Is BrCNO linear or bent?

Let ρ be the departure of the Br–C–N angle of BrCNO from 180°, in radians, and model the bend as motion in a whole plane with radius ρ. In cm⁻¹,

H = −1.97∇² + V, V = −1716ρ² + 3780ρ⁴.

V was fitted to MP2/def2-TZVPP energies along a relaxed scan to ρ = 1.1 (rms error 30 cm⁻¹), and K = 1.97 comes from the mass-weighted length of that path's inner part; the rounded numbers define H. Its levels E(n, ℓ) have n radial nodes and angular momentum ℓ. Bound γ = 1 − 4[E(0,1) − E(0,0)]/[E(1,0) − E(0,0)], which is −1 for a harmonic linear molecule and +1 for a rigidly bent one. All claims are about this model, not about experiment.

Bounds, including derived ones, are rounded outwards (lower ones down, upper ones up). Slacks come from the printed numbers.

V is lowest, −194.75, at an angle of 152.7°. Put t = ρ². The uncertainty relation in sector ℓ is ⟨−∇²⟩⟨t⟩ ≥ (ℓ + 1)², so a line under V(t) gives a bound. V exceeds its tangent at t = b by 3780(t − b)². For ℓ = 0, b = 0.232 gives −203.45 + 2√(1.97·37.92), so E(0,0) ≥ −187. For ℓ = 1, b = 0.244 gives −225.05 + 4√(1.97·128.64), so E(0,1) ≥ −162. For ℓ = 2, b = 0.26 gives −255.53 + 6√(1.97·249.6), so E(0,2) ≥ −123.

From above, the radial function ρ^p exp(−kt) has ⟨tʲ⟩ = (p + 1)…(p + j)/(2k)ʲ and kinetic energy 2Kk(1 + ℓ²/p), or 2Kk at ℓ = 0. For ℓ = 0, p = 3 and k = 9.9 give kinetic energy 39.01 and ⟨V⟩ = −346.67 + 192.84, so E(0,0) ≤ −114.8. For ℓ = 1, p = 4 and k = 11.5 give kinetic energy 56.64 and ⟨V⟩ = −373.04 + 214.37, so E(0,1) ≤ −102.0. For ℓ = 2, p = 5 and k = 12.6 give kinetic energy 89.36 and ⟨V⟩ = −408.57 + 250.00, so E(0,2) ≤ −69.2.

Barta's bound, the least local energy Hψ/ψ of a nodeless radial function, can follow the shape of V. The function exp(−23.13t)(1 + 2.84t)^12 has local energy

(−86.286 − 1625.57t + 6839.31t² − 26372.9t³ + 30488t⁴)/(1 + 2.84t)²,

which dips to −123.66 at t = 0.11 and −123.69 at t = 0.32. The table gives its minimum, checked by Sturm's theorem, and each bound's slack, which is its distance to the opposite bound in the last row of the final table, relative to the zero-point energy 73.48.

ℓ | Barta's function | bound | slack | slack of the tangent | slack from above
0 | exp(−23.13t)(1 + 2.84t)^12 | −123.7 | 3.3% | 89% | 8.8%
1 | ρ exp(−27.905t)(1 + 1.75t)^19 | −107.5 | 1.5% | 76% | 6.0%
2 | ρ² exp(−31.83t)(1 + 1.26t)^27 | −73.01 | 1.2% | 69% | 4.0%

E(1,0) has a node, so Barta's bound does not reach it. Write V = −983.178 + 2139.6ρ² + 3780(ρ² − 0.51)², and replace the square of R = ρ² − 0.51 by RPR ≤ R², where P projects on N states of the oscillator in front, as Bazley and Fox do. That lowers every level and leaves a finite matrix. With Ritz values from above, in N + 1 states:

N | E(0,0) | E(0,1) | E(0,2) | E(1,0) | γ | time
2 | [−344, −100] | [−224, −95] | [−116, −66] | [−75, 62] | [−39, 1] | 10 ms
4 | [−123.0, −121.2] | [−108.1, −106.3] | [−73.3, −72.0] | [5.8, 9.1] | [0.47, 0.61] | 10 ms
6 | [−121.2800, −121.2714] | [−106.440, −106.423] | [−72.141, −72.120] | [8.58, 8.71] | [0.5423, 0.5437] | 10 ms
8 | [−121.27250, −121.27232] | [−106.42539, −106.42505] | [−72.12297, −72.12255] | [8.6868, 8.6896] | [0.543011, 0.543039] | 10 ms
10 | [−121.27236, −121.27234] | [−106.42511, −106.42509] | [−72.122614, −72.122604] | [8.689282, 8.689323] | [0.543026, 0.543028] | 20 ms

So in this model BrCNO is quasi-linear, on the bent side. Its ground level lies below the barrier to linearity, by about 121 cm⁻¹. E(1,0) − E(0,2), which is zero for an oscillator, lies in [80.811, 80.812].

Gaps and ratios use the printed bounds unless stated. Intermediate decimals and uncertified values are each rounded from full precision. The verdict uses the row N = 10.